From DQ towards DQG, one inequality at a time: H₃GeSiH₃, (6e, 6o)

The model geometry is C3v, with these bond lengths in Å: Ge–Si 2.38; Si–H1, Si–H2, Si–H3 1.49; Ge–H4, Ge–H5, Ge–H6 1.54. Angles: H1–Si–Ge 110°, H4–Ge–Si 111°. Dihedrals: H1–Si–Ge–H4 −60°, H2–Si–Ge–H4 180°. H is the Coulomb Hamiltonian of 6 electrons in the 6 natural orbitals of a ¹A′ CASSCF/def2-SVP solution, with 23 inner orbitals (17 a′, 6 a″) kept full. This finite model is defined by its integrals in double precision, and its lower bounds say nothing about the continuum.

Orbitals (Cs labels; main atomic weights):
1 (a′): σ(Ge–H); H4/H5/H6 1s 48%, Ge 4s 29%
2 (a′): σ(Ge–H5); Ge 4p 42%, H5 1s 38%
3 (a″): σ(Ge–H4, Ge–H6); H4/H6 1s 57%, Ge 4p 42%
4 (a′): σ*(Ge–H); H4/H5/H6 1s 47%, Ge 4s 37%
5 (a′): σ*(Ge–H5); Ge 4p 53%, H5 1s 28%
6 (a″): σ*(Ge–H4, Ge–H6); Ge 4p 53%, H4/H6 1s 42%

The determinant Φ with occupations |222000⟩ lies at −2367.4233 hartree. E is H's lowest singlet eigenvalue, in millihartree (mEh) from there, and −E will be called the correlation energy. Starting from the DQ lower bound, how much does each short violated inequality of type G buy?

Energy bounds are rounded outwards (lower ones down, upper ones up). The gaps and percentages that follow come from the printed numbers.

⟨H⟩ is linear in the one- and two-electron density matrices (the moments), so its minimum under conditions that every state obeys is a lower bound, here certified in interval arithmetic. The minimizing moments are called the optimum. With annihilators a, occupations n = a†a and their total N, ⟨B†B⟩ ≥ 0 for any linear combination B of monomials aa (D), a†a† (Q) or a†a (G). The moments are spin-invariant, and obey the sum rules ⟨X(N − 6)⟩ = ⟨XS_z⟩ = 0 for X = 1 or a†a.

Full CI (95 ¹A′ functions) gives a state Ψ with the leading weights |222000⟩ 0.967, |112110⟩ 0.0046, |121101⟩ 0.0046, |202020⟩ 0.0034, |220002⟩ 0.0034, |211101⟩ 0.0028 and occupations 1.984, 1.975, 1.975, 0.028, 0.020, 0.020. Ψ proves E ≤ −43.50 and is numerically exact, so a lower bound's gap to that is its own slack. DQ gives E ≥ −68.5, a gap of 57% of the correlation energy, and DQG gives E ≥ −45.82 (5.3%, in 0.1 s). Each step below finds a few monomials that expose a violation in the last optimum, imposes the condition on all their combinations (a small block of its matrix), and minimizes again. Progress is given as a share of the way from DQ to DQG. Moments are uncertified, and those of the DQ optimum include the occupations 1.974, 1.974, 1.974, 0.026, 0.026, 0.026.

Step 1. The optimum violates G on orbitals 1 [σ(Ge–H)], 3 [σ(Ge–H4, Ge–H6)], 4 [σ*(Ge–H)] and 6 [σ*(Ge–H4, Ge–H6)]. Take B₁ = a†₆↓a₃↓ and B₂ = a†₁↑a₄↑.
rounded mean of | Ψ | DQ
B₁†B₁ = n₃↓(1−n₆↓) = n₃↓ − n₃↓n₆↓ | 0.984 | 0.981
B₂†B₂ = (1−n₁↑)n₄↑ = n₄↑ − n₁↑n₄↑ | 0.004 | 0.000
B₁†B₂ = a†₃↓a₆↓a†₁↑a₄↑ = a†₁↑a†₃↓a₆↓a₄↑ | 0.034 | 0.094
In the last column B₂ has a mean square of about zero, which by Cauchy–Schwarz leaves no room for such a cross term. For B = B₁ − 7B₂, ⟨B†B⟩ = 0.981 + 49×0.000 − 14×0.094 = −0.335, against 0.704 in Ψ. Then E ≥ −68.4, up by 0.1, and 0.4% of the way.

Step 2. The optimum violates G on orbitals 4 [σ*(Ge–H)] and 6 [σ*(Ge–H4, Ge–H6)]. Take B₁ = a†₆↑a₄↓ and B₂ = a†₄↑a₆↓.
rounded mean of | Ψ | after step 1
B₁†B₁ = n₄↓(1−n₆↑) = n₄↓ − n₄↓n₆↑ | 0.010 | −0.001
B₂†B₂ = (1−n₄↑)n₆↓ = n₆↓ − n₄↑n₆↓ | 0.006 | −0.001
B₁†B₂ = a†₄↓a₆↑a†₄↑a₆↓ = −a†₄↑a†₄↓a₆↓a₆↑ | −0.005 | −0.010
The last column's −0.001 for B₁ is already impossible, and the cross term makes it worse. For B = B₁ + B₂, ⟨B†B⟩ = −0.001 − 0.001 − 2×0.010 = −0.022, against 0.006 in Ψ. Then E ≥ −67.1, up by 1.3, and 6.2% of the way.

Step 3. The optimum violates G on orbitals 4 [σ*(Ge–H)] and 5 [σ*(Ge–H5)]. Take B₁ = a†₅↑a₄↓ and B₂ = a†₄↑a₅↓.
rounded mean of | Ψ | after step 2
B₁†B₁ = n₄↓(1−n₅↑) = n₄↓ − n₄↓n₅↑ | 0.010 | −0.001
B₂†B₂ = (1−n₄↑)n₅↓ = n₅↓ − n₄↑n₅↓ | 0.006 | −0.001
B₁†B₂ = a†₄↓a₅↑a†₄↑a₅↓ = −a†₄↑a†₄↓a₅↓a₅↑ | −0.005 | −0.010
The last column's −0.001 for B₁ is already impossible, and the cross term makes it worse. For B = B₁ + B₂, ⟨B†B⟩ = −0.001 − 0.001 − 2×0.010 = −0.022, against 0.006 in Ψ. Then E ≥ −65.8, up by 1.3, and 12% of the way.

Step 4. The optimum violates G on orbitals 2 [σ(Ge–H5)], 3 [σ(Ge–H4, Ge–H6)], 5 [σ*(Ge–H5)] and 6 [σ*(Ge–H4, Ge–H6)]. Take B₁ = a†₆↑a₃↑, B₂ = a†₅↓a₂↓ and B₃ = a†₂↑a₅↑.
rounded mean of | Ψ | after step 3
B₁†B₁ = n₃↑(1−n₆↑) = n₃↑ − n₃↑n₆↑ | 0.984 | 0.983
B₂†B₂ = n₂↓(1−n₅↓) = n₂↓ − n₂↓n₅↓ | 0.984 | 0.982
B₃†B₃ = (1−n₂↑)n₅↑ = n₅↑ − n₂↑n₅↑ | 0.006 | 0.010
B₁†B₂ = a†₃↑a₆↑a†₅↓a₂↓ = −a†₃↑a†₅↓a₆↑a₂↓ | 0.001 | 0.000
B₁†B₃ = a†₃↑a₆↑a†₂↑a₅↑ = a†₂↑a†₃↑a₆↑a₅↑ | −0.006 | −0.114
B₂†B₃ = a†₂↓a₅↓a†₂↑a₅↑ = a†₂↑a†₂↓a₅↓a₅↑ | −0.059 | −0.114
For B = B₁ + B₂ + 6B₃, the last column gives ⟨B†B⟩ = 0.983 + 0.982 + 36×0.010 + 2×0.000 − 12×0.114 − 12×0.114 = −0.411, against 1.406 in Ψ. Then E ≥ −63.9, up by 1.9, and 20% of the way.

Step 5. The optimum violates G on orbitals 3 [σ(Ge–H4, Ge–H6)] and 6 [σ*(Ge–H4, Ge–H6)]. Take B₁ = a†₆↓a₃↓ and B₂ = a†₃↑a₆↑.
rounded mean of | Ψ | after step 4
B₁†B₁ = n₃↓(1−n₆↓) = n₃↓ − n₃↓n₆↓ | 0.984 | 0.976
B₂†B₂ = (1−n₃↑)n₆↑ = n₆↑ − n₃↑n₆↑ | 0.006 | 0.003
B₁†B₂ = a†₃↓a₆↓a†₃↑a₆↑ = a†₃↑a†₃↓a₆↓a₆↑ | −0.059 | −0.103
In the last column the cross term's size exceeds the Cauchy–Schwarz limit √(0.976×0.003) = 0.054. For B = B₁ + 7B₂, ⟨B†B⟩ = 0.976 + 49×0.003 − 14×0.103 = −0.319, against 0.452 in Ψ. Then E ≥ −63.8, up by 0.1, and 21% of the way.

Step 6. The optimum violates G on orbitals 1 [σ(Ge–H)], 2 [σ(Ge–H5)] and 3 [σ(Ge–H4, Ge–H6)]. Take B₁ = a†₁↑a₂↓ and B₂ = a†₃↑a₃↓.
rounded mean of | Ψ | after step 5
B₁†B₁ = (1−n₁↑)n₂↓ = n₂↓ − n₁↑n₂↓ | 0.005 | 0.002
B₂†B₂ = (1−n₃↑)n₃↓ = n₃↓ − n₃↑n₃↓ | 0.005 | −0.001
B₁†B₂ = a†₂↓a₁↑a†₃↑a₃↓ = a†₂↓a†₃↑a₃↓a₁↑ | 0.002 | 0.005
The last column's −0.001 for B₂ is already impossible, and the cross term makes it worse. For B = B₁ − B₂, ⟨B†B⟩ = 0.002 − 0.001 − 2×0.005 = −0.009, against 0.006 in Ψ. Then E ≥ −63.2, up by 0.6, and 23% of the way.

Step 7. The optimum violates G on orbitals 2 [σ(Ge–H5)], 3 [σ(Ge–H4, Ge–H6)], 5 [σ*(Ge–H5)] and 6 [σ*(Ge–H4, Ge–H6)]. Take B₁ = a†₅↑a₃↑, B₂ = a†₂↑a₆↑ and B₃ = a†₂↓a₆↓.
rounded mean of | Ψ | after step 6
B₁†B₁ = n₃↑(1−n₅↑) = n₃↑ − n₃↑n₅↑ | 0.979 | 0.982
B₂†B₂ = (1−n₂↑)n₆↑ = n₆↑ − n₂↑n₆↑ | 0.002 | 0.006
B₃†B₃ = (1−n₂↓)n₆↓ = n₆↓ − n₂↓n₆↓ | 0.002 | 0.006
B₁†B₂ = a†₃↑a₅↑a†₂↑a₆↑ = −a†₂↑a†₃↑a₆↑a₅↑ | 0.006 | 0.069
B₁†B₃ = a†₃↑a₅↑a†₂↓a₆↓ = −a†₂↓a†₃↑a₆↓a₅↑ | 0.023 | 0.089
B₂†B₃ = a†₆↑a₂↑a†₂↓a₆↓ = −a†₂↓a†₆↑a₆↓a₂↑ | 0.000 | −0.003
For B = B₁ − 4B₂ − 5B₃, the last column gives ⟨B†B⟩ = 0.982 + 16×0.006 + 25×0.006 − 8×0.069 − 10×0.089 − 40×0.003 = −0.334, against 0.783 in Ψ. Then E ≥ −62.9, up by 0.3, and 25% of the way.

Step 8. The optimum violates G on orbitals 5 [σ*(Ge–H5)] and 6 [σ*(Ge–H4, Ge–H6)]. Take B₁ = a†₆↓a₅↓ and B₂ = a†₅↑a₆↑.
rounded mean of | Ψ | after step 7
B₁†B₁ = n₅↓(1−n₆↓) = n₅↓ − n₅↓n₆↓ | 0.010 | 0.000
B₂†B₂ = (1−n₅↑)n₆↑ = n₆↑ − n₅↑n₆↑ | 0.010 | 0.000
B₁†B₂ = a†₅↓a₆↓a†₅↑a₆↑ = a†₅↑a†₅↓a₆↓a₆↑ | 0.002 | 0.007
In the last column B₁ has a mean square of about zero, which by Cauchy–Schwarz leaves no room for such a cross term. For B = B₁ − B₂, ⟨B†B⟩ = 0.000 + 0.000 − 2×0.007 = −0.014, against 0.016 in Ψ. Then E ≥ −62.5, up by 0.4, and 26% of the way.

Step 9. The optimum violates G on orbitals 2 [σ(Ge–H5)] and 4 [σ*(Ge–H)]. Take B₁ = a†₄↑a₄↓ and B₂ = a†₂↑a₂↓.
rounded mean of | Ψ | after step 8
B₁†B₁ = (1−n₄↑)n₄↓ = n₄↓ − n₄↑n₄↓ | 0.008 | 0.002
B₂†B₂ = (1−n₂↑)n₂↓ = n₂↓ − n₂↑n₂↓ | 0.005 | 0.001
B₁†B₂ = a†₄↓a₄↑a†₂↑a₂↓ = a†₂↑a†₄↓a₄↑a₂↓ | 0.000 | 0.006
In the last column the cross term's size exceeds the Cauchy–Schwarz limit √(0.002×0.001) = 0.001. For B = B₁ − B₂, ⟨B†B⟩ = 0.002 + 0.001 − 2×0.006 = −0.009, against 0.013 in Ψ. Then E ≥ −62.2, up by 0.3, and 28% of the way.

Step 10. The optimum violates G on orbitals 1 [σ(Ge–H)], 2 [σ(Ge–H5)] and 3 [σ(Ge–H4, Ge–H6)]. Take B₁ = a†₁↑a₃↓ and B₂ = a†₂↑a₃↓.
rounded mean of | Ψ | after step 9
B₁†B₁ = (1−n₁↑)n₃↓ = n₃↓ − n₁↑n₃↓ | 0.005 | 0.004
B₂†B₂ = (1−n₂↑)n₃↓ = n₃↓ − n₂↑n₃↓ | 0.010 | 0.001
B₁†B₂ = −n₃↓a†₂↑a₁↑ | 0.002 | 0.007
In the last column the cross term's size exceeds the Cauchy–Schwarz limit √(0.004×0.001) = 0.002. For B = B₁ − B₂, ⟨B†B⟩ = 0.004 + 0.001 − 2×0.007 = −0.009, against 0.011 in Ψ. Then E ≥ −61.7, up by 0.5, and 30% of the way.

Some later steps, taken in the same way:
step | type | the block's lowest eigenvalue | E ≥ | of the way | gap over −E
15 | G | −0.0036 | −59.9 | 38% | 38%
20 | G | −0.0040 | −57.7 | 48% | 33%
30 | G | −0.0015 | −55.4 | 58% | 27%
40 | G | −0.00098 | −54.7 | 61% | 26%

At step 10, withdrawing the block of step 1, 2, 3, 4, 5, 6, 7, 8, 9 or 10 would cost under 0.1, 1.5, 1.4, 1.7, 0.3, 1.3, 1.0, 0.3, 0.6 or 0.5 mEh. After step 40, the whole matrix still has an eigenvalue of −0.029 in G.